Bounds on ground-state correlations in the t–J model on the two-leg ladder at n = 1/2

Spin-½ electrons move on an infinite one-dimensional lattice with sites A and B in each cell, and the operators c are projected so that no site is doubly occupied. Each cell's bonds, with the far end's cell offset in brackets, are of two types:
  α (legs): A–A(1), B–B(1)
  β (rungs): A–B
Each site has three bonds.

  H = Σ_bonds [−t T_ij + J(S_i·S_j − (1/4) n_i n_j)],

with T_ij = Σ_σ (c†_iσ c_jσ + h.c.), n_i = n_i↑ + n_i↓ and S_i the spin at i. Here t = 1 and J = 1. There are n = 1/2 electrons per site, or 1 per cell, and e is the ground-state energy per site. What can be proved about ⟨n(A0) n(A1)⟩ and ⟨S(A0)·S(A1)⟩ and about other local means, in any ground state averaged over the translations and point symmetries of H? Sites are named by position, so B1 is site B of cell 1.

Bounds and proved ranges are rounded outwards (lower ends down, upper ends up), and a tiny safety margin can shift even round values. Percentages and ratios come from the printed numbers.

Averaging also over spin rotations changes none of the means bounded here. The state's expectation values (moments) have the given density, and obey four more kinds of constraint. Minimizing and maximizing a mean over all symmetric moments that do so is a semidefinite program, whose dual certifies the range.

Positivity: ⟨O†O⟩ ≥ 0 for every O on one bond, and for all linear combinations of the following. Operators are taken from windows: those of radius 0 to 7, counted in bonds, around the site A0 hold 1, 4, 8, 12, 16, 20, 24 and 28 sites. The largest supplies c_i. That of radius 3 supplies S_i; n_i; c†_i c_j; c_i c_j; ñ_i c_j; S_i c_j; S_i S_j. Here a pair i, j is a bond; ñ_i = n_i − 2/3. Adjoints and all spin components are included. These involve 604 moments and give e ≥ −1.0242.

Energy: a ground state lies below every trial state. Uncorrelated sites, filled at random, have energy −0.09375. A Fermi sea with one fixed spin direction on each site (a net spin of 0.25 per site) gives e ≤ −0.7179. Matrix-product states of bond dimension 16, 40 and 100 give e ≤ −0.9593, −0.9667 and −0.9682. So the moments' energy is held below −0.9682.

Stationarity: ⟨[H, O]⟩ = 0 for every number-conserving O. A search among O of low degree gave no independent equations with no new moments.

Stability: the state is a ground state of H − μN for some chemical potential μ, so ⟨O†[H − μN, O]⟩ ≥ 0. This is imposed for linear combinations of one-site operators from the window of radius 3. Since μ is unknown, they have to conserve N. For Hermitian O it is the sum rule ⟨[O, [H, O]]⟩ ≥ 0:
  O = n(A0) gives ⟨T(A0,B0)⟩ + 2⟨T(A0,A1)⟩ ≥ 0;
  O = Sᶻ(A0) gives 0.25⟨T(A0,B0)⟩ − (2/3)⟨S(A0)·S(B0)⟩ + 0.5⟨T(A0,A1)⟩ − (4/3)⟨S(A0)·S(A1)⟩ ≥ 0.

The table has the proved ranges as constraints are added, and then as some are weakened again.
constraints | ⟨n(A0) n(A1)⟩ | ⟨S(A0)·S(A1)⟩ | seconds
single bonds and energy | 0.000 to 0.501 | −0.376 to 0.067 | <0.1
positivity and energy | 0.114 to 0.288 | −0.149 to 0.009 | 3
+ stationarity | 0.114 to 0.288 | −0.149 to 0.009 | 3
+ stability | 0.114 to 0.288 | −0.149 to 0.009 | 3
all four, with the mean-field ceiling −0.7179 | 0.043 to 0.425 | −0.212 to 0.074 | 3
no energy ceiling | 0.000 to 0.501 | −0.232 to 0.094 | 3
no energy ceiling and no stability | 0.000 to 0.501 | −0.232 to 0.126 | 2
For ⟨n(A0) n(A1)⟩, stationarity leaves the range as it is. With no ceiling it is 2.9 times as wide. For ⟨S(A0)·S(A1)⟩, stationarity leaves the range as it is. With no ceiling it is 2.1 times as wide, and there stability cuts 8.9% of the range.

With all constraints, the proved ranges are these, beside uncertified values.
mean | bonds apart | proved range | best trial state | mean field
⟨T(A0,B0)⟩ | 1 | 0.217 to 0.859 | 0.597 | 0.333
⟨T(A0,A1)⟩ | 1 | 0.321 to 0.662 | 0.483 | 0.551
⟨T(A0,A2)⟩ | 2 | −0.154 to 0.379 | 0.021 | 0.000
⟨T(A0,B1)⟩ | 2 | 0.100 to 0.484 | 0.371 | 0.000
⟨T(A0,B2)⟩ | 3 | −0.214 to 0.200 | −0.014 | −0.276
⟨T(A0,A3)⟩ | 3 | −0.310 to 0.210 | −0.121 | 0.00001
⟨S(A0)·S(A1)⟩ | 1 | −0.149 to 0.009 | −0.047 | 0.044
⟨S(A0)·S(B0)⟩ | 1 | −0.216 to 0.015 | −0.134 | 0.056
⟨S(A0)·S(B1)⟩ | 2 | −0.184 to 0.106 | −0.068 | 0.063
⟨S(A0)·S(A2)⟩ | 2 | −0.188 to 0.170 | 0.005 | 0.063
⟨S(A0)·S(B2)⟩ | 3 | −0.179 to 0.198 | 0.011 | 0.058
⟨n(A0) n(A1)⟩ | 1 | 0.114 to 0.288 | 0.198 | 0.174
⟨n(A0) n(B0)⟩ | 1 | 0.065 to 0.314 | 0.189 | 0.222
⟨n(A0) n(B1)⟩ | 2 | 0.148 to 0.331 | 0.231 | 0.250
⟨n(A0) n(A2)⟩ | 2 | 0.148 to 0.347 | 0.245 | 0.250
⟨n(A0) n(B2)⟩ | 3 | 0.145 to 0.353 | 0.247 | 0.231

The sign of the spin correlation is left open for ⟨S(A0)·S(A1)⟩, ⟨S(A0)·S(B0)⟩, ⟨S(A0)·S(B1)⟩, ⟨S(A0)·S(A2)⟩ and ⟨S(A0)·S(B2)⟩. The ranges exclude the mean-field value of ⟨T(A0,B1)⟩, ⟨T(A0,B2)⟩, ⟨S(A0)·S(A1)⟩ and ⟨S(A0)·S(B0)⟩. The energy itself is known to 6.4% of the 0.8745 gained over the uncorrelated sites: −1.0242 ≤ e ≤ −0.9682.